A renormalized lower bound for the spin-1 XXZ chain with off-diagonal exchange

Each site n ∈ ℤ has a spin Sₙ of length 1 (ħ = 1), and

H = Σₙ [SˣₙSˣₙ₊₁ + SʸₙSʸₙ₊₁ + 0.5 (SᶻₙSᶻₙ₊₁ + SᶻₙSˣₙ₊₁ + SˣₙSᶻₙ₊₁)].

Bound the ground-state energy per site, e, by consistent marginals that a matrix-product tensor compresses.

Bounds are rounded outwards (lower ones down, upper ones up). Gaps come from the printed numbers.

Turning every second spin by π about y makes the summand −SˣₙSˣₙ₊₁ + SʸₙSʸₙ₊₁ − 0.5 (SᶻₙSᶻₙ₊₁ + SᶻₙSˣₙ₊₁ + SˣₙSᶻₙ₊₁), and all below is in that frame. Take the matrix-product state with A(+) = [[3, 3], [3, 2]], A(0) = [[−8, −3], [−3, 3]] and A(−) = [[10, −3], [−3, −1]]. On the entries 11, 12, 22 of a symmetric M, its transfer map M → ΣAMAᵀ is [[173, 6, 27], [3, −1, 0], [27, 0, 14]], with leading eigenvalue 177.56. Contracting with the fixed point [[0.858, 0.014], [0.014, 0.142]] (shown rounded) on both sides gives ⟨SˣₙSˣₙ₊₁⟩ = 0.7229, ⟨SʸₙSʸₙ₊₁⟩ = −0.1668, ⟨SᶻₙSᶻₙ₊₁⟩ = 0.3459, ⟨SᶻₙSˣₙ₊₁⟩ = 0.3420 and ⟨SˣₙSᶻₙ₊₁⟩ = 0.3420, so e ≤ −1.4046. Bond dimension χ = 32 gives e ≤ −1.40977. The best product state found has −1.30902, which puts the correlation energy at about 0.10075. Gaps to −1.40977, in brackets below, are fractions of that.

Minimizing the energy over density matrices of a window whose left and right marginals agree gives e ≥ −1.743 on 2 sites (331%), −1.479 on 3 (69%), −1.440 on 4 (30%) and −1.422 on 5 (12%), the last in 7 s.

Beyond four sites, keep only ω = (1⊗W⊗1)ρ(1⊗W⊗1)ᵀ, of side 9χ², where W sends the inner spins to the product of their matrices: ++ → [[18, 15], [15, 13]], +0 → [[−33, 0], [−30, −3]], +− → [[21, −12], [24, −11]], 0+ → [[−33, −30], [0, −3]], 00 → [[73, 15], [15, 18]], 0− → [[−71, 27], [−39, 6]], −+ → [[21, 24], [−12, −11]], −0 → [[−71, −39], [27, 6]], −− → [[109, −27], [−27, 10]], and so on. If R and L multiply in one more spin's matrix on the right and on the left, the next length's ω′ ⪰ 0 has tr_right ω′ = (1⊗R)ω(1⊗R)ᵀ and tr_left ω′ = (L⊗1)ω(L⊗1)ᵀ. The true state meets all these conditions whatever the tensor, so each entry below is a lower bound on e. A column ends when it stalls, closes the gap or grows costly.

sites | side of ρ | the tensor above | a χ = 3 tensor with energy −1.40935
6 | 729 | −1.4173 (7.5%), 0.3 s | −1.4150 (5.2%), 2 s
8 | 6561 | −1.4152 (5.4%), 0.3 s | −1.41131 (1.5%), 3 s
12 | 3¹² | −1.4149 (5.1%), 0.5 s | −1.41058 (0.80%), 7 s
16 | 3¹⁶ | −1.4149 (5.1%), 0.8 s | −1.41055 (0.77%), 11 s
24 | 3²⁴ | not run | −1.41055 (0.77%), 19 s

Compression leaves a gap of 0.00078 at best in this table, 16 times smaller than the 0.01223 of five full sites. A random χ = 2 tensor gives −1.430 (20%) on 12 sites. Altogether −1.41055 ≤ e ≤ −1.40977. The lower bound comes from the table's entry for 24 sites and χ = 3, and the upper from the state with χ = 32, by separate certificates that are not printed.

uncertified mean, in the turned frame | optimum on 24 sites, χ = 3 | a trial state of large χ
SˣₙSˣₙ₊₁ | 0.6928 | 0.6954
SʸₙSʸₙ₊₁ | −0.2061 | −0.1997
SᶻₙSᶻₙ₊₁ | 0.3623 | 0.3615
SᶻₙSˣₙ₊₁ | 0.3305 | 0.3339
SˣₙSᶻₙ₊₁ | 0.3305 | 0.3339